An acceptor in a spherical valence band without spin–orbit coupling

The Luttinger parameters are γ₁ = 1 and γ₂ = γ₃ = 0.1. With spin-1 matrices J, in effective atomic units, H = 0.7p² − 0.3(p·J)² − 1/r. Enclose E, the second level with total angular momentum F = 2 and odd parity, in the 3D continuum.

Bounds are rounded outwards (lower ones down, upper ones up), and each ε up to which W ≥ 0 is proved is rounded down. Gaps and percentages come from the printed numbers.

The bands' inverse masses are 0.8 and 1.4. The kinetic energy is ½p·Gp for a 9×9 matrix G, whose symmetric choice has eigenvalues 0.5 (×3), 1.1 (×5) and 2. The momenta commute, so 0.3iε_abc J_c can be added to G_ab for free, which makes them 0.8 (×8) and 2.6.

The kinetic energy is at least 0.4p², and the sector's second Coulomb level has n = 3, so E ≥ −1/(2·0.8·3²) ≥ −0.06945.

To prove E ≥ ε, show that H − ε has at most one negative eigenvalue. For a share t of the kinetic energy, write H − ε = [t(p² + λ²)/2 − 1/r] + W. The bracket is diagonal in the Sturmians, which are Coulomb functions with the common exponent λ and ⟨1/r⟩ = 1. Its entries are tλn − 1, with n = radial nodes + ℓ + 1, so only the first few are negative. W is a sum of squares ‖Xψ‖². Projecting each Xψ on a few Sturmians can only lower it, and leaves a finite matrix (Bazley–Fox).

Take t = 0.79, λ = 0.4 and ε = −0.06321, so that W = ½p·(G − 0.79)p + 0.00001. Drop the last term, which is positive. Let c₁ to c₈ be ψ's coefficients on (nℓ) = 2p, 3p, 4p, 4f, 5p, 5f, 6p, 6f. The bracket is nonnegative on all others, and on these it gives
  −0.368c₁² − 0.052c₂² + 0.264c₃² + 0.264c₄² + 0.58c₅² + 0.58c₆² + 0.896c₇² + 0.896c₈².
Projected on n ≤ 5, the term in p·(G − t)p adds
  0.09824(c₁ + 0.4552c₂ − 0.1134c₃ + 1.652c₄ − 0.2005c₅ + 0.7300c₆ − 0.1061c₇ + 0.3097c₈)²
  + 0.1138(c₂ + 0.4455c₃ − 0.1143c₄ − 0.4405c₅ + 1.604c₆ − 0.2331c₇ + 0.6804c₈)²
  + 0.1057(c₃ − 0.2566c₄ + 0.01497c₅ − 0.005759c₆ − 0.5232c₇ + (20√14/49)c₈)²
  + 0.01906(c₄ + 0.2772c₆ − (5/139)c₈)²
  + 0.003704(c₅ − 0.3849c₆ + (2√7/7)c₇ − (54√7/175)c₈)²
  + 0.01722(c₆ + (√2/3)c₈)²
  + 0.001000(c₇)²
  + 0.01308(c₈)².
The sum has the diagonal −0.270, 0.0822, 0.394, 0.560, 0.610, 0.944, 0.935, 1.22. Eliminating c₈ down to c₁ gives the pivots 1.22, 0.926, 0.923, 0.599, 0.548, 0.352, 0.024, −0.331. With only one negative pivot, E ≥ −0.06321.

Now every square is projected on n ≤ N + 1. The upper bound is Rayleigh–Ritz's on n ≤ N, with its own λ, and both are checked in interval arithmetic.
N | functions | λ | t | lower | upper | gap/binding | seconds, given λ
3 | 2 | 0.4 | 0.76 | −0.0617 | −0.0530 | 0.15 | 0.1
4 | 4 | 0.4 | 0.75 | −0.0607 | −0.0552 | 0.093 | 0.2
6 | 8 | 0.4 | 0.74 | −0.05971 | −0.05923 | 0.0081 | 0.1
8 | 12 | 0.4 | 0.74 | −0.059530 | −0.059433 | 0.0016 | 0.2
11 | 18 | 0.6 | 0.33 | −0.059467 | −0.0594531 | 2.3e-4 | 0.1
15 | 26 | 0.8 | 0.18 | −0.0594554 | −0.05945403 | 2.3e-5 | 0.2
21 | 38 | 1 | 0.11 | −0.05945438 | −0.059454253 | 2.1e-6 | 0.2
29 | 54 | 1.2 | 0.082 | −0.059454273 | −0.059454262 | 1.9e-7 | 0.3
The binding energy obeys 0.059454262 ≤ −E ≤ 0.059454273, and relative gaps use its lower end. The earlier lower bounds fall short of the best upper one by 17% (heaviest mass) and 6.3% (the worked projection).

At N = 15 and λ = 0.8, a small t leaves more Sturmians with tλn < 1, and a large t makes W ≥ 0 fail sooner:
t | 1/(tλ) | W ≥ 0 is proved up to ε = | lower
0.02 | 62.5 | −0.00640 | none found
0.04 | 31.3 | −0.01280 | none found
0.1 | 12.5 | −0.03200 | −0.0594559
0.18 | 6.94 | −0.05760 | −0.0594554
0.35 | 3.57 | −0.11200 | −0.1121

The best Ritz function's moments (uncertified) are ⟨1/r⟩ ≈ 0.119, ⟨r⟩ ≈ 11.6 and ⟨p²⟩ ≈ 0.137. The weights of ℓ = 1 and 3 are 0.9514 and 0.0486.

Other levels, bounded the same way:
sector | level | lower | upper | level − E ≥ | ≤
F = 1, even | 1 | −0.532246 | −0.532236 | −0.472792 | −0.472781
F = 3, even | 1 | −0.057984 | −0.057983 | 0.001470 | 0.001472
F = 2, odd | 1 | −0.130413 | −0.130408 | −0.070959 | −0.070953

Varying a factor on γ₂ and γ₃:
factor | binding at least | at most
0.3 | 0.055545 | 0.055546
0.6 | 0.056633 | 0.056634
0.9 | 0.058612 | 0.058613
1 | 0.059454 | 0.059455